Grand potential of free fermions on a two-dimensional net with coordination 6 at T = 1/4

The infinite net has sites A, B and C in each cell (r₁,r₂). The bonds are A–A(0,1), A–B(−1,−1), A–B(−1,1), A–C, A–C(0,−1), B–B(0,1), B–C, B–C(0,−1), C–C(0,1) and their translates, where a bare letter means cell 0. Spinless fermions hop with the one-particle matrix h, whose elements are −1 on every bond, at zero chemical potential. With Boltzmann's constant 1, bound W = −T ln 2 − Ω, where Ω is the grand potential per site.

Bounds are rounded outwards (lower ones down, upper ones up), and the gaps between them come from the printed numbers.

Over h's eigenvalues ε, Ω = ⟨ε⟩/2 − T⟨ln 2cosh(ε/2T)⟩. So W is the mean of g(x) = (1/4) ln cosh(2√x) over the spectrum of x = h². As a sum of T ln(1 + x/ν²) over Matsubara frequencies ν, g has derivatives of alternating sign. The largest absolute row sum of h is 6, so x ≤ 36.

Summing the squares in a row of hᵏ gives the diagonal of h²ᵏ.
At A and B, h²: 6×1² = 6; h⁴: 6² + 4² + 9×2² + 8×1² = 96; h⁶: 2×18² + 2×16² + 2×14² + 8×6² + 7×4² + 8×3² + 8×2² + 4×1² = 2060.
At C, h²: 6×1² = 6; h⁴: 6² + 10×2² + 10×1² = 86; h⁶: 2×15² + 4×14² + 12² + 10×6² + 4×4² + 8×3² + 6×2² + 6×1² = 1904; h⁸: 86² + 2×58² + 4×56² + 4×48² + 2×36² + 4×33² + 4×30² + 6×16² + 2×14² + 4×12² + 4×10² + 8×8² + 4×7² + 8×4² + 4×3² + 6×1² = 50214.

For k = 0, 1, …, the moments mₖ = ⟨xᵏ⟩ begin 1, 6, 278/3, 2008, 51298, 4311128/3, 127735352/3, 1307780088. The means of (36 − x)xᵏ begin 30, 370/3, 1328, 20990, 1229056/3, 27465256/3.

A Gauss, Radau or Lobatto rule replaces the spectrum by a few weighted nodes with the same moments up to order K, fixing none, one or both ends of x's range as nodes. The others are the roots of a polynomial that is orthogonal under the weight which vanishes at those ends. The rule integrates a Hermite interpolant of g, whose remainder has one sign, so rules with a node at 0 give lower bounds and the others upper bounds.
K = 1: Lobatto gives (5/6) g(0) + (1/6) g(36), so W ≥ 0.471.
   Gauss gives g(6), so W ≤ 1.052.
K = 2: Radau gives (85/139) g(0) + (54/139) g(139/9), so W ≥ 0.696.
   Radau gives (270/287) g(37/9) + (17/287) g(36) ≈ 0.7908 + 0.1674, so W ≤ 0.959.
K = 3: Lobatto gives 0.5152 g(0) + 0.4539 g(1992/185) + 0.03089 g(36) ≈ 0 + 0.666 + 0.087, so W ≥ 0.753.
   Gauss, from the roots of 255x² − 6534x + 15574, gives 0.8355 g(2.660) + 0.1645 g(22.96) ≈ 0.537 + 0.366, so W ≤ 0.903.
K = 4: Radau, from the roots of 7787x² − 273855x + 1623489, gives 0.43237 g(0) + 0.48217 g(7.548) + 0.085460 g(27.62) ≈ 0 + 0.5788 + 0.2098, so W ≥ 0.788.
   Radau, from the roots of 55415x² − 1048305x + 1856661, gives 0.75606 g(1.9779) + 0.2244 g(16.94) + 0.01953 g(36) ≈ 0.4013 + 0.4229 + 0.0552, so W ≤ 0.880.
K = 5: Lobatto, from the roots of x² − 27.45x + 125.4, gives 0.3775 g(0) + 0.48404 g(5.789) + 0.12455 g(21.66) + 0.013886 g(36) ≈ 0 + 0.498 + 0.268 + 0.039, so W ≥ 0.805.
   Gauss, from the roots of 2105863x³ − 93806010x² + 945021243x − 1206010102, gives 0.6785 g(1.489) + 0.2696 g(12.65) + 0.05194 g(30.41) ≈ 0.298 + 0.433 + 0.134, so W ≤ 0.865.

Gaps are relative to the last row's midpoint, W ≈ 0.834, and some odd K are skipped.
K | W ≥ | W ≤ | gap/W
6 | 0.818 | 0.857 | 4.7%
7 | 0.823 | 0.850 | 3.2%
8 | 0.826 | 0.845 | 2.3%
10 | 0.8302 | 0.8389 | 1.0%
12 | 0.8319 | 0.8363 | 0.53%
14 | 0.8329 | 0.8352 | 0.28%
16 | 0.8334 | 0.8346 | 0.14%
18 | 0.83363 | 0.83426 | 0.076%
20 | 0.83375 | 0.83409 | 0.041%
These rules and 20 exact moments took 0.2 s. The high-temperature series begins 3 − 278/9 + 32128/45 − 6976528/315 ≈ −21462, with growing terms. Over a range of T, K = 8 gives:
T | W ≥ | W ≤
1 | 0.526024 | 0.526068
1/2 | 0.7079 | 0.7106
1/4 | 0.826 | 0.845
1/8 | 0.889 | 0.928
1/16 | 0.920 | 0.971

Now reverse the hopping's sign on the A–A(0,1) and A–B(−1,1) bonds.
At A, h²: 6×1² = 6; h⁴: 6² + 2² + 8×1² = 48; h⁶: 2×10² + 2×8² + 2×6² + 12×2² + 12×1² = 460.
At B, h²: 6×1² = 6; h⁴: 6² + 5×2² + 8×1² = 64; h⁶: 2×14² + 2×10² + 2×8² + 6² + 2×4² + 2×3² + 11×2² + 10×1² = 860.
At C, h²: 6×1² = 6; h⁴: 6² + 6×2² + 10×1² = 70; h⁶: 2×14² + 2×11² + 2×10² + 8² + 4×4² + 8×2² + 14×1² = 1008.
The moments become 1, 6, 182/3, 776, 34406/3, 554408/3, …, first differing at m₂. With the same K for both models, it takes K = 4 to prove that this lowers Ω, by W ≥ 0.907 against the old bound, W ≤ 0.880.